Density-matrix bounds for HNSH as it twists about N–S, (5e, 5o)

The model geometry is planar Cs, with these bond lengths in Å: N–S 1.65; N–H1 1.03; S–H2 1.36. Angles: H1–N–S 104°, H2–S–N 97°. Dihedral: H1–N–S–H2 180°. From there the two halves turn rigidly about N–S, until the dihedral H1–N–S–H2 is θ = 0°, 30°, 60°, 90°, 120°, 150° and 180°. At each point H is the Coulomb Hamiltonian of 5 electrons in the 5 natural orbitals of a doublet CASSCF/cc-pVDZ solution, with 10 inner orbitals kept full. This finite model is defined by its integrals in double precision, and its lower bounds say nothing about the continuum.

Orbitals at 180° (main atomic weights):
1: σ(N–H1); N 2p 56%, H1 1s 36%
2: σ(N–S); N 2p 52%, S 3p 42%
3: N 2pπ
4: σ*(N–S); S 3p 38%, N 2p 26%, N 2s 14%
5: σ*(N–H1); H1 1s 48%, N 2p 35%

E(θ) is H's lowest doublet eigenvalue, in millihartree (mEh) from −453.086 hartree. The correlation energy will mean its depth below Φ, the high-spin determinant of these orbitals with most weight in that state. How do the lower bounds hold up along this path, and what do they prove about its shape?

Energy bounds are rounded outwards (lower ones down, upper ones up). The gaps and percentages that follow come from the printed numbers.

⟨H⟩ is linear in the one- and two-electron density matrices (the moments), so its minimum under conditions that every state obeys is a lower bound, here certified in interval arithmetic. The minimizing moments are called the optimum. With annihilators a, occupations n = a†a and their total N, ⟨B†B⟩ ≥ 0 for any linear combination B of monomials aa (D), a†a† (Q) or a†a (G). For aaa (T1) or a†aa (T2), the three-electron terms cancel in ⟨B†B + BB†⟩ ≥ 0. With S_z = S = 1/2, the sum rules are ⟨X(N↑ − 3)⟩ = ⟨X(N↓ − 2)⟩ = ⟨XS₊⟩ = 0 for X = 1 or a†a.

Full CI gives the trial state Ψ, which is numerically exact, so the gaps below are the lower bounds' own slack.
θ | natural occupations | weight of Φ | correlation energy | E ≤
0° | 1.98 1.97 1.00 0.03 0.02 | 0.97 | 46.2 | −39.999
30° | 1.98 1.97 1.00 0.03 0.02 | 0.97 | 46.2 | −37.839
60° | 1.98 1.97 1.00 0.03 0.02 | 0.97 | 46.5 | −30.385
90° | 1.98 1.97 1.00 0.03 0.02 | 0.97 | 47.0 | −23.229
120° | 1.98 1.97 1.00 0.03 0.02 | 0.97 | 46.6 | −30.716
150° | 1.98 1.97 1.00 0.03 0.02 | 0.97 | 46.3 | −41.637
180° | 1.98 1.97 1.00 0.03 0.02 | 0.97 | 46.3 | −45.867

Lower bounds, with each gap as a share of the correlation energy:
θ | DQ | DQG | DQG+T1 | DQG+T1+T2
0° | −117.6 (168%) | −41.341 (2.9%) | −40.210 (0.46%) | −40.038 (0.084%)
30° | −115.6 (168%) | −39.214 (3.0%) | −38.052 (0.46%) | −37.879 (0.087%)
60° | −108.5 (168%) | −31.801 (3.0%) | −30.599 (0.46%) | −30.425 (0.086%)
90° | −101.2 (166%) | −24.603 (2.9%) | −23.442 (0.45%) | −23.269 (0.085%)
120° | −109.0 (168%) | −32.115 (3.0%) | −30.932 (0.46%) | −30.758 (0.090%)
150° | −120.0 (169%) | −43.003 (3.0%) | −41.854 (0.47%) | −41.680 (0.093%)
180° | −124.2 (169%) | −47.204 (2.9%) | −46.085 (0.47%) | −45.911 (0.095%)
mean seconds | 0.2 | 0.4 | 0.7 | 3.5

Next is the DQG optimum, uncertified. An eigenvalue is the least value of a condition's mean square over B with coefficients of norm 1 (– if above −10⁻⁵).
θ | DQG gap | largest difference from Ψ's occupations | T1 eigenvalue | T2 eigenvalue | gap closed by T1
0° | 1.342 | 0.0019 | −0.0022 | −0.0038 | 84%
30° | 1.375 | 0.0019 | −0.0022 | −0.0038 | 85%
60° | 1.416 | 0.0020 | −0.0022 | −0.0037 | 85%
90° | 1.374 | 0.0021 | −0.0023 | −0.0039 | 84%
120° | 1.399 | 0.0019 | −0.0023 | −0.0038 | 85%
150° | 1.366 | 0.0018 | −0.0023 | −0.0038 | 84%
180° | 1.337 | 0.0018 | −0.0023 | −0.0038 | 84%

At 60°, where the DQG gap is largest in mEh, Ψ has the leading weights |22100⟩ 0.974, |20120⟩ 0.0037, |02111⟩ 0.0029 (digits are occupations of that point's natural orbitals, in order). The DQG optimum violates T1, for example on orbitals 1 [σ(N–H1)], 2 [σ(N–S)], 4 [σ*(N–S)] and 5 [σ*(N–H1)]. Take B₁ = a₅↓a₅↑a₂↑, B₂ = a₅↓a₅↑a₁↑ and B₃ = a₅↑a₄↓a₂↑ (braces are anticommutators).
rounded mean of | Ψ | DQG
{B₁†, B₁} = n₂↑n₅↑n₅↓ + (1−n₂↑)(1−n₅↑)(1−n₅↓) = 1 − n₂↑ − n₅↑ − n₅↓ + n₂↑n₅↑ + n₂↑n₅↓ + n₅↑n₅↓ | 0.0083 | 0.0071
{B₂†, B₂} = n₁↑n₅↑n₅↓ + (1−n₁↑)(1−n₅↑)(1−n₅↓) | 0.0066 | 0.0070
{B₃†, B₃} = n₂↑n₄↓n₅↑ + (1−n₂↑)(1−n₄↓)(1−n₅↑) | 0.0030 | 0.0029
{B₁†, B₂} = [n₅↑n₅↓ − (1−n₅↑)(1−n₅↓)]a†₂↑a₁↑ = −(1 − n₅↑ − n₅↓)a†₂↑a₁↑ | 0.0064 | 0.0073
{B₁†, B₃} = −[n₂↑n₅↑ − (1−n₂↑)(1−n₅↑)]a†₅↓a₄↓ = (1 − n₂↑ − n₅↑)a†₅↓a₄↓ | −0.0044 | −0.0046
{B₂†, B₃} = −[n₅↑ + (1−n₅↑)]a†₁↑a†₅↓a₄↓a₂↑ = −a†₁↑a†₅↓a₄↓a₂↑ | −0.0026 | −0.0020
For B = B₁ − B₂ + B₃, the last column gives ⟨B†B + BB†⟩ = 0.0071 + 0.0070 + 0.0029 − 2×0.0073 − 2×0.0046 + 2×0.0020 = −0.0028, against 0.0015 in Ψ. Alone, this 3×3 block gives E ≥ −31.732, closing 4.9% of the gap.

That optimum also violates T2, for example on orbitals 1 [σ(N–H1)], 2 [σ(N–S)], 4 [σ*(N–S)] and 5 [σ*(N–H1)]. Take B₁ = a†₅↑a₄↓a₂↓, B₂ = a†₅↑a₄↓a₁↓ and B₃ = a†₂↑a₂↓a₁↓.
rounded mean of | Ψ | DQG
{B₁†, B₁} = n₂↓n₄↓(1−n₅↑) + (1−n₂↓)(1−n₄↓)n₅↑ = n₅↑ + n₂↓n₄↓ − n₂↓n₅↑ − n₄↓n₅↑ | 0.0069 | 0.0076
{B₂†, B₂} = n₁↓n₄↓(1−n₅↑) + (1−n₁↓)(1−n₄↓)n₅↑ | 0.0086 | 0.0074
{B₃†, B₃} = n₁↓(1−n₂↑)n₂↓ + (1−n₁↓)n₂↑(1−n₂↓) | 0.0013 | 0.0011
{B₁†, B₂} = [n₄↓(1−n₅↑) − (1−n₄↓)n₅↑]a†₂↓a₁↓ = (n₄↓ − n₅↑)a†₂↓a₁↓ | −0.0068 | −0.0073
{B₁†, B₃} = −[n₂↓ + (1−n₂↓)]a†₂↑a†₄↓a₅↑a₁↓ = −a†₂↑a†₄↓a₅↑a₁↓ | −0.0021 | −0.0029
{B₂†, B₃} = [n₁↓ + (1−n₁↓)]a†₂↑a†₄↓a₅↑a₂↓ = a†₂↑a†₄↓a₅↑a₂↓ | 0.0013 | 0.0011
For B = B₁ + B₂ + B₃, the last column gives ⟨B†B + BB†⟩ = 0.0076 + 0.0074 + 0.0011 − 2×0.0073 − 2×0.0029 + 2×0.0011 = −0.0021, against 0.0016 in Ψ. Alone, this 3×3 block gives E ≥ −31.774, closing 1.9% of the gap.

At 90°, Ψ has the leading weights |22100⟩ 0.974, |20120⟩ 0.0033, |02111⟩ 0.0032. The DQG optimum violates T1, for example on orbitals 1 [σ(N–H1)], 2 [σ(N–S)] and 4, 5 [σ*(N–S, N–H1)]. Take B₁ = a₅↓a₅↑a₁↑, B₂ = a₄↓a₄↑a₂↑ and B₃ = a₅↓a₅↑a₂↑, with {B₁†, B₂} = 0.
rounded mean of | Ψ | DQG
{B₁†, B₁} = n₁↑n₅↑n₅↓ + (1−n₁↑)(1−n₅↑)(1−n₅↓) = 1 − n₁↑ − n₅↑ − n₅↓ + n₁↑n₅↑ + n₁↑n₅↓ + n₅↑n₅↓ | 0.0070 | 0.0074
{B₂†, B₂} = n₂↑n₄↑n₄↓ + (1−n₂↑)(1−n₄↑)(1−n₄↓) | 0.0069 | 0.0071
{B₃†, B₃} = n₂↑n₅↑n₅↓ + (1−n₂↑)(1−n₅↑)(1−n₅↓) | 0.0072 | 0.0060
{B₁†, B₃} = [n₅↑n₅↓ − (1−n₅↑)(1−n₅↓)]a†₁↑a₂↑ = −(1 − n₅↑ − n₅↓)a†₁↑a₂↑ | 0.0059 | 0.0070
{B₂†, B₃} = [n₂↑ + (1−n₂↑)]a†₄↑a†₄↓a₅↓a₅↑ = a†₄↑a†₄↓a₅↓a₅↑ | 0.0038 | 0.0041
For B = 2B₁ + B₂ − 2B₃, the last column gives ⟨B†B + BB†⟩ = 4×0.0074 + 0.0071 + 4×0.0060 − 8×0.0070 − 4×0.0041 = −0.0117, against 0.0013 in Ψ. Alone, this 3×3 block, the better of two tried, gives E ≥ −24.516, closing 6.3% of the gap.

At 180°, Ψ has the leading weights |22100⟩ 0.974, |20120⟩ 0.0077, |02102⟩ 0.0062. The DQG optimum violates T1, for example on orbitals 1 [σ(N–H1)], 2 [σ(N–S)], 4 [σ*(N–S)] and 5 [σ*(N–H1)]. Take B₁ = a₅↑a₄↑a₂↓ and B₂ = a₅↓a₅↑a₁↑.
rounded mean of | Ψ | DQG
{B₁†, B₁} = n₂↓n₄↑n₅↑ + (1−n₂↓)(1−n₄↑)(1−n₅↑) = 1 − n₂↓ − n₄↑ − n₅↑ + n₂↓n₄↑ + n₂↓n₅↑ + n₄↑n₅↑ | 0.0014 | 0.0012
{B₂†, B₂} = n₁↑n₅↑n₅↓ + (1−n₁↑)(1−n₅↑)(1−n₅↓) | 0.0014 | 0.0009
{B₁†, B₂} = −[n₅↑ + (1−n₅↑)]a†₂↓a†₄↑a₅↓a₁↑ = −a†₂↓a†₄↑a₅↓a₁↑ | −0.0009 | −0.0020
In the last column the cross term's size exceeds the Cauchy–Schwarz limit √(0.0012×0.0009) = 0.0010. For B = B₁ + B₂, ⟨B†B + BB†⟩ = 0.0012 + 0.0009 − 2×0.0020 = −0.0019, against 0.0010 in Ψ. Alone, this 2×2 block gives E ≥ −47.180, closing 1.8% of the gap.

That optimum also violates T2, for example on orbitals 1 [σ(N–H1)], 2 [σ(N–S)], 4 [σ*(N–S)] and 5 [σ*(N–H1)]. Take B₁ = a†₄↑a₅↓a₁↓ and B₂ = a†₁↑a₂↓a₁↓.
rounded mean of | Ψ | DQG
{B₁†, B₁} = n₁↓(1−n₄↑)n₅↓ + (1−n₁↓)n₄↑(1−n₅↓) = n₄↑ − n₁↓n₄↑ + n₁↓n₅↓ − n₄↑n₅↓ | 0.0016 | 0.0017
{B₂†, B₂} = (1−n₁↑)n₁↓n₂↓ + n₁↑(1−n₁↓)(1−n₂↓) | 0.0014 | 0.0010
{B₁†, B₂} = [n₁↓ + (1−n₁↓)]a†₁↑a†₅↓a₄↑a₂↓ = a†₁↑a†₅↓a₄↑a₂↓ | 0.0009 | 0.0020
In the last column the cross term's size exceeds the Cauchy–Schwarz limit √(0.0017×0.0010) = 0.0013. For B = B₁ − B₂, ⟨B†B + BB†⟩ = 0.0017 + 0.0010 − 2×0.0020 = −0.0013, against 0.0012 in Ψ. Alone, this 2×2 block gives E ≥ −47.197, closing 0.5% of the gap.

One point's lower bound and another's upper bound enclose E(90°) − E(180°), which the trial energies put at 22.638.
conditions | at least | at most | width over that
DQG | −24.603 − (−45.867) = 21.264 | −23.229 − (−47.204) = 23.975 | 12%
DQG+T1 | −23.442 − (−45.867) = 22.425 | −23.229 − (−46.085) = 22.856 | 1.9%
DQG+T1+T2 | −23.269 − (−45.867) = 22.598 | −23.229 − (−45.911) = 22.682 | 0.37%
DQG proves that 180° is the lowest of these points in this orbital space, whereas DQ cannot rule out 0°, 30°, 60°, 90°, 120° or 150°.